The order of the low levels of BeLi⁵⁺ at R = 1.25 bohr

Two electrons move in the continuum around fixed nuclei: Be and Li are a distance R apart, where R = 1.25. In atomic units Ĥ = h₁ + h₂ + 1/r₁₂, with h = −∇²/2 − 4/r_Be − 3/r_Li. Energies omit the nuclear repulsion, 12/1.25 = 9.6. The point group is C∞v, of whose rotations about the z axis only multiples of 45° are used to sort the states. Levels are numbered 1¹Σ⁺, 2¹Σ⁺, … in each sector. How much of their order can be proved?

Bounds are rounded outwards (lower ones down, upper ones up). Gaps come from the printed numbers.

The states of h below −1.22 are counted by the eigenvalues above 1 of its Birman–Schwinger kernel. Expanding that in 1300 Sturmians, with a bound on the rest, shows that eigenvalue number 30 is at most 0.974, so there are only 29: 9×σ + 6×π + 3×δ + φ. Gaussian orbitals |i⟩ approximate those, and 4×σ + 2×π more allow for correlation. Bounds on their residuals prove h ≥ Σ eᵢ|i⟩⟨i| − 1.22(1 − P), where P projects on all 37. These are the main ones used below, with their radius about the centre of charge, their mean inverse distance from each kind of centre (which shows where they sit) and their e:

orbital | √⟨r²⟩ | ⟨1/r_Be⟩ | ⟨1/r_Li⟩ | e
1σ | 0.662 | 3.91 | 0.86 | −10.462
2σ | 0.850 | 1.00 | 3.00 | −7.629
1π | 1.16 | 1.07 | 0.87 | −4.205
3σ | 1.16 | 1.19 | 1.23 | −3.605
4σ | 1.6 | 1.06 | 0.59 | −3.557
5σ | 1.9 | 0.61 | 0.89 | −2.874

Without repulsion a configuration has its bare energy, the sum of its e. A state with an electron outside P is only known to lie above −10.462 − 1.22 = −11.682, a ceiling on every bound from these orbitals. Bazley's projection restores part of the repulsion: by Cauchy–Schwarz, 1/r₁₂ is at least the operator that is (Q r₁₂ Q)⁻¹ on a set Q of configurations and 0 elsewhere, so that replacement lowers every level. Here Q holds all 1369 products, and the true Ĥ in the same space gives upper bounds (23 s). Each gap is relative to the level's distance below the one-electron ion at −10.457.

level | leading configuration (uncertified) | its bare energy | lower | upper | gap
1¹Σ⁺ | (1σ)² 93% | −10.462 − 10.462 = −20.924 | −18.883 | −18.693 | 2.3%
1³Σ⁺ | 1σ 2σ over 99% | −10.462 − 7.629 = −18.091 | −17.261 | −17.244 | 0.25%
2¹Σ⁺ | 1σ 2σ 93% | −10.462 − 7.629 = −18.091 | −17.070 | −16.998 | 1.1%
1³Π | 1σ 1π 97% | −10.462 − 4.205 = −14.667 | −13.776 | −13.750 | 0.79%
1¹Π | 1σ 1π 94% | −10.462 − 4.205 = −14.667 | −13.701 | −13.651 | 1.6%
3¹Σ⁺ | (2σ)² 95% | −7.629 − 7.629 = −15.258 | −13.643 | −13.501 | 4.7%
2³Σ⁺ | 1σ 4σ 76% | −10.462 − 3.557 = −14.019 | −13.266 | −13.244 | 0.79%
4¹Σ⁺ | 1σ 4σ 79% | −10.462 − 3.557 = −14.019 | −13.183 | −13.128 | 2.1%
3³Σ⁺ | 1σ 3σ 76% | −10.462 − 3.605 = −14.067 | −13.154 | −13.117 | 1.4%
5¹Σ⁺ | 1σ 3σ 86% | −10.462 − 3.605 = −14.067 | −13.041 | −12.951 | 3.6%
4³Σ⁺ | 1σ 5σ 92% | −10.462 − 2.874 = −13.336 | −12.781 | −12.763 | 0.78%

The same calculation puts every other level at −12.749 or above, so exactly 5·1 + 1·2 + 4·3 + 1·6 = 25 states lie lower, counting each level's spin and spatial degeneracy. The proved order is 1¹Σ⁺ < 1³Σ⁺ < 2¹Σ⁺ < 1³Π < 1¹Π < 3¹Σ⁺ < 2³Σ⁺ < {4¹Σ⁺, 3³Σ⁺} < 5¹Σ⁺ < 4³Σ⁺, with overlapping enclosures in braces. Repulsion puts 1¹Π below 3¹Σ⁺, although 1σ 1π starts 0.591 above (2σ)².

Separate Temple–Lehmann bounds with correlated Gaussians narrow 1¹Σ⁺ to [−18.7040213, −18.7039801], 1³Σ⁺ to [−17.2455226, −17.2454989], 2¹Σ⁺ to [−17.003306, −17.003215] and 1³Π to [−13.75530, −13.75359].

Where one configuration makes up at least half of both a triplet and a singlet of the same symmetry, the best of these enclosures test Hund's rule. The means are those of the pure configuration in each spin:

configuration | levels | ⟨r₁₂⟩ | ⟨1/r₁₂⟩ | singlet − triplet | lower level
1σ 2σ | 1³Σ⁺, 2¹Σ⁺ | 1.30, 1.21 | 0.849, 1.06 | [0.2421929, 0.2423076] | triplet
1σ 1π | 1³Π, 1¹Π | 1.23, 1.16 | 0.961, 1.12 | [0.05259, 0.10430] | triplet
1σ 4σ | 2³Σ⁺, 4¹Σ⁺ | 1.41, 1.37 | 0.849, 1.02 | [0.061, 0.138] | triplet
1σ 3σ | 3³Σ⁺, 5¹Σ⁺ | 1.27, 1.21 | 0.962, 1.19 | [0.076, 0.203] | triplet